Lower bounds from spin-reflection positivity for an acyclic C₁₀H₁₂ hydrocarbon in the Hubbard model

The molecule is C₁₀H₁₂, with the SMILES C=CC=C(C=C)C(=C)C=C. Its 10 carbons, numbered in that order, have one π orbital each, and the nine bonds are 1–2–3–4–5–6, 7–8, 9–10, 4–7 and 7–9. The Hamiltonian is H = −t Σ hᵢⱼ + U Σ nᵢ↑nᵢ↓, where hᵢⱼ = Σσ (c†ᵢσ cⱼσ + h.c.) hops along a bond. Here t = 1 and U = 1, so energies are in units of t.

E(M) is the lowest energy of this finite lattice model with 10 π electrons and Sᶻ = M, that is, with total spin at least M. We certify these energies and the spin gap.

Bounds are rounded outwards (lower ones down, upper ones up), unless marked ≈. Differences and percentages come from the printed numbers, and errors marked < are rounded up.

Atoms 1, 3, 5, 7 and 10 form one sublattice, against five in the other, and we start from half the difference, M = 0. Exchange particles and holes for the down spins, with a sign on one sublattice. A state becomes a 252×252 matrix W, indexed by the occupations a of five up electrons and b of five down holes. H acts as L(W) = TW + WT + D∘W, where T is the spinless hopping, ∘ multiplies entries, and D(a, b) = 5 − a·b. The cross term is minus a Gram matrix.

Replacing a Hermitian W by |W| can't raise that term and changes no other, so some lowest state has W₀ ⪰ 0 (Lieb). If W ≻ 0 and L(W) ⪰ eW, then E(0) tr(W₀W) = tr(W₀L(W)) ≥ e tr(W₀W). This matrix form of Barta's bound needs only 252×252 factorizations for 63,504 amplitudes. The Hückel levels are ±2.151, ±1.505, ±1.221, ±0.699 and ±0.362. W = 1 has L(W) = 2T, so the lowest five give e ≈ 2×(−5.938) = −11.876. The best determinant found gives −9.37471 and a converged Lanczos vector −9.60920. Errors below are measured from the latter, as shares of the correlation energy between the two, 0.23449.

The matrix exp(−βT) is a projected spin-density-wave state, and multiplying its entries by exp(−gD), a Gutzwiller factor, keeps it positive. With tr W² = 1 and δ = 10⁻⁷ added to the diagonal, the largest e and the Rayleigh quotient bracket E(0) (a dash is below −100):

β | g = 0 | g = 0.05 | g = 0.1 | g = 0.2 | g = 0.3
0.3 | [−10.7, −5.0] | [−10.7, −4.8] | [−10.8, −4.6] | [−10.9, −4.3] | [−10.9, −3.9]
0.5 | [−10.23, −7.0] | [−10.28, −6.8] | [−10.33, −6.6] | [−10.42, −6.2] | [−10.51, −5.9]
0.7 | [−9.98, −8.1] | [−10.02, −8.0] | [−10.07, −7.8] | [−10.16, −7.5] | [−10.26, −7.2]
1.5 | [–, −9.33] | [−30, −9.36] | [−14.2, −9.37] | [−9.75, −9.32] | [−9.85, −9.18]
3 | [–, −9.41] | [−51, −9.49] | [−27, −9.548] | [−16.7, −9.590] | [−15.5, −9.541]
10 | [–, −9.37] | [–, −9.46] | [–, −9.522] | [−78, −9.577] | [−67, −9.541]

The best lower bound here, at β = 1.5 and g = 0.2, errs by 60%, and the best upper bound, at β = 3 and g = 0.2, by 8.2%. The latter state's own lower bound is worse than that of W = 1. Lanczos vectors grown from W = 1 needn't be positive, so δ is tuned for their lower bounds.

steps | least eigenvalue of W | δ | E(0) ≥ | error | E(0) ≤ | error
4 | −0.05 | 0.1 | −10.47 | 367% | −7.627 | 845%
8 | −0.02 | 0.1 | −9.86 | 107% | −9.470 | 59%
12 | −0.002 | 0.1 | −9.85 | 103% | −9.6061 | 1.3%
16 | −10⁻⁴ | 0.03 | −9.82 | 90% | −9.60913 | 0.030%
24 | −4×10⁻⁶ | 10⁻⁴ | −9.6113 | 0.90% | −9.60920 | <0.005%

After 62 Lanczos steps, W's eigenvalues begin 0.967, 0.154, 0.123, 0.099 and 0.088, and two of the 252 are below 10⁻⁷. With δ = 10⁻⁷ it proves −9.60921 ≤ E(0) ≤ −9.60920, in 0.3 s. Other sectors go the same way.

M | size of W | free electrons | E(M) ≥ | E(M) ≤ | E(M) − E(M − 1)
0 | 252 | −11.876 | −9.6093 | −9.6092 | –
1 | 210 | −11.152 | −9.0265 | −9.0264 | [0.5827, 0.5829]
2 | 120 | −9.754 | −7.9279 | −7.9278 | [1.0985, 1.0987]
3 | 45 | −7.312 | −5.9440 | −5.9439 | [1.9838, 1.9840]
4 | 10 | −4.302 | −3.5353 | −3.5352 | [2.4086, 2.4088]
5 | 1 | 0.000 | 0.0000 | 0.0000 | [3.5352, 3.5353]

So the ground state is a singlet, and the lowest state of higher spin is 0.5827 to 0.5829 above it, against 0.724 for free electrons.